8 repelling beads joined by 8 springs

Classical beads a to h move in three dimensions. Each of the springs ab, bc, cd, cf, de, ef, fg, gh has the energy r²/2, and each of the 28 pairs of beads adds 1/r², r being their distance. Springs can cross. Enclose the lowest energy E₀.

Bounds are rounded outwards (lower ones down, upper ones up), the best c down, and energies in other dimensions up. Gaps come from the printed bounds.

For any w > 0, 1/r² ≥ m(w) − wr²/2 with m = √(2w), and equality at w = 2/r⁴. Giving each pair a weight w leaves Σ m(w) plus a quadratic form in the positions, with the matrix Ω = L − L(w), where L is the springs' graph Laplacian and L(w) that of the weights. So Ω ⪰ 0 proves E₀ ≥ Σ m(w).

Equal weights. The degrees are 1, 2, 3, 2, 2, 3, 2, 1, and det(λ − L) = λ(λ − 2)²(λ² − 4λ + 2)(λ³ − 8λ² + 16λ − 4). Its lowest nonzero root, 0.29072, must cover the eigenvalue 8w of L(w), so w = 0.03634 and E₀ ≥ 7.54.

Paths. There are 8, 8, 7, 4, 1 pairs at graph distances D = 1, 2, 3, 4, 5. Try w = c/D⁴. By Cauchy–Schwarz a pair's r² is at most D times the sum of r² along a shortest path, so it loads each spring there by c/D³, shared equally among such paths. The loads, divided by c, are
bc cf fg: 1 + 3/8 + 4/27 + 3/64 + 1/125 = 1.578
cd ef: 1 + 2/8 + 2/27 + 1/64 = 1.3397
ab gh: 1 + 1/8 + 2/27 + 2/64 + 1/125 = 1.2383
de: 1 + 1/8 + 1/27 + 1/64 = 1.1777
Loads up to 1 keep Ω ⪰ 0, so c ≈ 0.6337. The unrounded c gives m ≈ 1.12579, 0.28145, 0.12509, 0.07036, 0.04503 and E₀ ≥ 12.46. Testing Ω directly allows c = 0.6992, for 13.08.

Free weights. E is convex in the Gram matrix of the beads, so its minimum in 7 dimensions is easy to find, and its unrounded distances give the best w, here rounded down.
pairs | D | r | w | m
ab gh | 1 | 1.253 | 0.812 | 1.27436
bc fg | 1 | 1.363 | 0.579 | 1.07610
cd ef | 1 | 1.313 | 0.673 | 1.16017
cf | 1 | 1.416 | 0.497 | 0.99700
de | 1 | 1.245 | 0.833 | 1.29074
ac fh | 2 | 2.616 | 0.0427 | 0.29223
bd eg | 2 | 2.392 | 0.061 | 0.34928
bf cg | 2 | 2.664 | 0.0396 | 0.28142
ce df | 2 | 1.867 | 0.164 | 0.57271
ad eh | 3 | 3.548 | 0.0126 | 0.15875
af ch | 3 | 3.888 | 0.00875 | 0.13229
be dg | 3 | 3.214 | 0.0187 | 0.19339
bg | 3 | 3.702 | 0.0106 | 0.14560
ae dh | 4 | 4.457 | 0.00506 | 0.10060
ag bh | 4 | 4.817 | 0.00371 | 0.08614
ah | 5 | 5.845 | 0.00171 | 0.05848
Ω has the diagonal 0.113, 0.475, 0.996, 0.233, 0.233, 0.996, 0.475, 0.113, and exact elimination finds only the positive pivots 0.113, 0.164, 0.231, 0.08, 0.007, 0.09, 0.005. So E₀ ≥ 13.8467. Weights of 14 digits (<0.01 s) give 13.854564, and with the best of 150 descents in 3D,
13.854564 ≤ E₀ ≤ 13.854565.

Relative to the upper bound, the gap is 46% with equal weights, 10% with paths, 5.6% with the best c and under 0.0001% with free weights. The relaxed optimum spans 2 dimensions (numerically), with Σx² = 25.7, 8.07 along its principal axes. In a ground state the form ½ Σ Ω_ij x_i·x_j of the 14-digit weights can't exceed their gap, 1×10⁻⁶. Past its lowest 3, the eigenvalues of that Ω exceed 0.16, so the squared distances from a plane sum to at most 2×10⁻⁵. In 1D the best found is 21.407.